Three quarks of masses 5, 5 and 15 with a Coulomb strength of 0.6

In the 3D continuum (ħ = 1), with no exchange symmetry imposed, H = p₁²/10 + p₂²/10 + p₃²/30 + Σ (rᵢⱼ − 0.6/rᵢⱼ). Bound the lowest energy E at zero total momentum.

Final and intermediate bounds are rounded outwards (lower ones down, upper ones up), with their coefficients rounded in the safe direction. Gaps come from the printed numbers.

1. Sharing the kinetic energy. Each of these momenta is conjugate to its pair's separation, and is squared using p₁ + p₂ + p₃ = 0:
k₁₂ = p₁/2 − p₂/2, k₁₂² = p₁²/2 + p₂²/2 − p₃²/4
k₁₃ = 2p₁/3 − p₃/3, k₁₃² = 2p₁²/3 − 2p₂²/9 + p₃²/3
k₂₃ = 2p₂/3 − p₃/3, k₂₃² = −2p₁²/9 + 2p₂²/3 + p₃²/3
The kinetic energy is at least 7k₁₂²/60 + 3k₁₃²/32 + 3k₂₃²/32, term by term:
p₁²: (1/2)(7/60) + (2/3)(3/32) − (2/9)(3/32) = 0.1
p₂²: (1/2)(7/60) − (2/9)(3/32) + (2/3)(3/32) = 0.1
p₃²: −(1/4)(7/60) + (1/3)(3/32) + (1/3)(3/32) = 1/30

2. The pairs. H is at least the sum of three pair Hamiltonians, each its ak² plus its potential. If φu > 0 and Q = r(h − ε)(φu)/φ ≥ 0, then h ≥ ε, by Barta's inequality. The polynomial u is the series solution of Q = 0, cut off and rounded down.
As 7/60 ≥ 1/8.58, pair 12 is at least h/8.58, with h = −∇² − 5.148/r + 8.58r.
ε = −2.47, φ = exp(−4.7r): Q = −ru″ − (2 − 9.4r)u′ + (4.252 − 19.62r + 8.58r²)u.
Then u = 1 + 2.126r + 1.567r² gives Q ≥ 0.002152r + 2.9903r² − 12.504r³ + 13.444r⁴ ≥ 0, as 12.504² ≤ 4·2.9903·13.444.
As 3/32 ≥ 1/10.7, pairs 13 and 23 are each at least h/10.7, with h = −∇² − 6.42/r + 10.7r.
ε = −6.00, φ = exp(−5.3r): Q = −ru″ − (2 − 10.6r)u′ + (4.18 − 22.09r + 10.7r²)u.
Then u = 1 + 2.09r + 1.46r² gives Q ≥ 0.0402r + 1.586r² − 9.889r³ + 15.62r⁴ ≥ 0, as 9.889² ≤ 4·1.586·15.62.
So E ≥ −2.47/8.58 − 6.00/10.7 − 6.00/10.7 = −9953/7062 ≥ −1.410.

3. A Gaussian. Take ψ = exp(−(r₁₂² + 2r₁₃² + 2r₂₃²)/2), and read its coefficients as conductances, with Laplacian
L = [3, −1, −2; −1, 3, −2; −2, −2, 4].
With node 3 grounded, its inverse is [3, 1; 1, 3]/8.
The resistances Rᵢⱼ are 4 (12), 3 (13) and 3 (23), over 8. Each component of rᵢⱼ has the variance Rᵢⱼ/2, so ⟨r⟩ = 2√(R/π) and ⟨1/r⟩ = 2/√(πR), while ⟨pᵢ²⟩ = 3Lᵢᵢ/2. The kinetic energy is (3/4)(3/5 + 3/5 + 4/15) = 1.1, Σ⟨1/r⟩ = 2√(8/π)·(1/√4 + 1/√3 + 1/√3) ≥ 5.2810, and Σ⟨r⟩ = 2(√4 + √3 + √3)/√(8π) ≤ 2.1799.

4. The upper bound. Stretching that state by t gives ⟨H⟩ ≤ 1.1/t² + 2.1799t − 3.1686/t. At t = 0.57, E ≤ −0.930.

Result: −1.410 ≤ E ≤ −0.930. The gap is 14.2% of the trial state's kinetic energy, 1.1/0.57² ≈ 3.39. Exact pair levels, which guided each ε, would give −1.357, and a basis of Gaussians gives −1.220 (both uncertified).

Second case. With no exchange symmetry imposed, H = p₁²/10 + p₂²/10 + p₃²/30 + Σ (rᵢⱼ − 1/rᵢⱼ).

1. Sharing the kinetic energy.
k₁₂ = p₁/2 − p₂/2, k₁₂² = p₁²/2 + p₂²/2 − p₃²/4
k₁₃ = 0.68p₁ − 0.32p₃, k₁₃² = 0.68p₁² − 0.2176p₂² + 0.32p₃²
k₂₃ = 0.68p₂ − 0.32p₃, k₂₃² = −0.2176p₁² + 0.68p₂² + 0.32p₃²
The kinetic energy is at least 0.111k₁₂² + 0.0954k₁₃² + 0.0954k₂₃², term by term:
p₁²: (1/2)·0.111 + 0.68·0.0954 − 0.2176·0.0954 ≤ 0.1
p₂²: (1/2)·0.111 − 0.2176·0.0954 + 0.68·0.0954 ≤ 0.1
p₃²: −(1/4)·0.111 + 0.32·0.0954 + 0.32·0.0954 ≤ 1/30

2. The pairs.
As 0.111 ≥ 1/9.01, pair 12 is at least h/9.01, with h = −∇² − 9.01/r + 9.01r.
ε = −17.63, φ = exp(−5.6r): Q = −ru″ − (2 − 11.2r)u′ + (2.19 − 13.73r + 9.01r²)u.
Then u = 1 + 1.095r gives Q ≥ 0.93205r − 6.0244r² + 9.8659r³ ≥ 0, as 6.0244² ≤ 4·0.93205·9.8659.
As 0.0954 ≥ 1/10.5, pairs 13 and 23 are each at least h/10.5, with h = −∇² − 10.5/r + 10.5r.
ε = −24.89, φ = exp(−6.3r): Q = −ru″ − (2 − 12.6r)u′ + (2.1 − 14.8r + 10.5r²)u.
Then u = 1 + 1.05r gives Q ≥ 0.635r − 5.04r² + 11.02r³ ≥ 0, as 5.04² ≤ 4·0.635·11.02.
So E ≥ −17.63/9.01 − 24.89/10.5 − 24.89/10.5 ≥ −6.698.

3. A Gaussian. As in the last case.

4. The upper bound. Stretching that state by t gives ⟨H⟩ ≤ 1.1/t² + 2.1799t − 5.281/t. At t = 0.39, E ≤ −5.458.

Result: −6.698 ≤ E ≤ −5.458. The gap is 17.2% of the trial state's kinetic energy, 1.1/0.39² ≈ 7.23. Exact pair levels would give −6.630, and a basis of Gaussians gives −6.242 (both uncertified).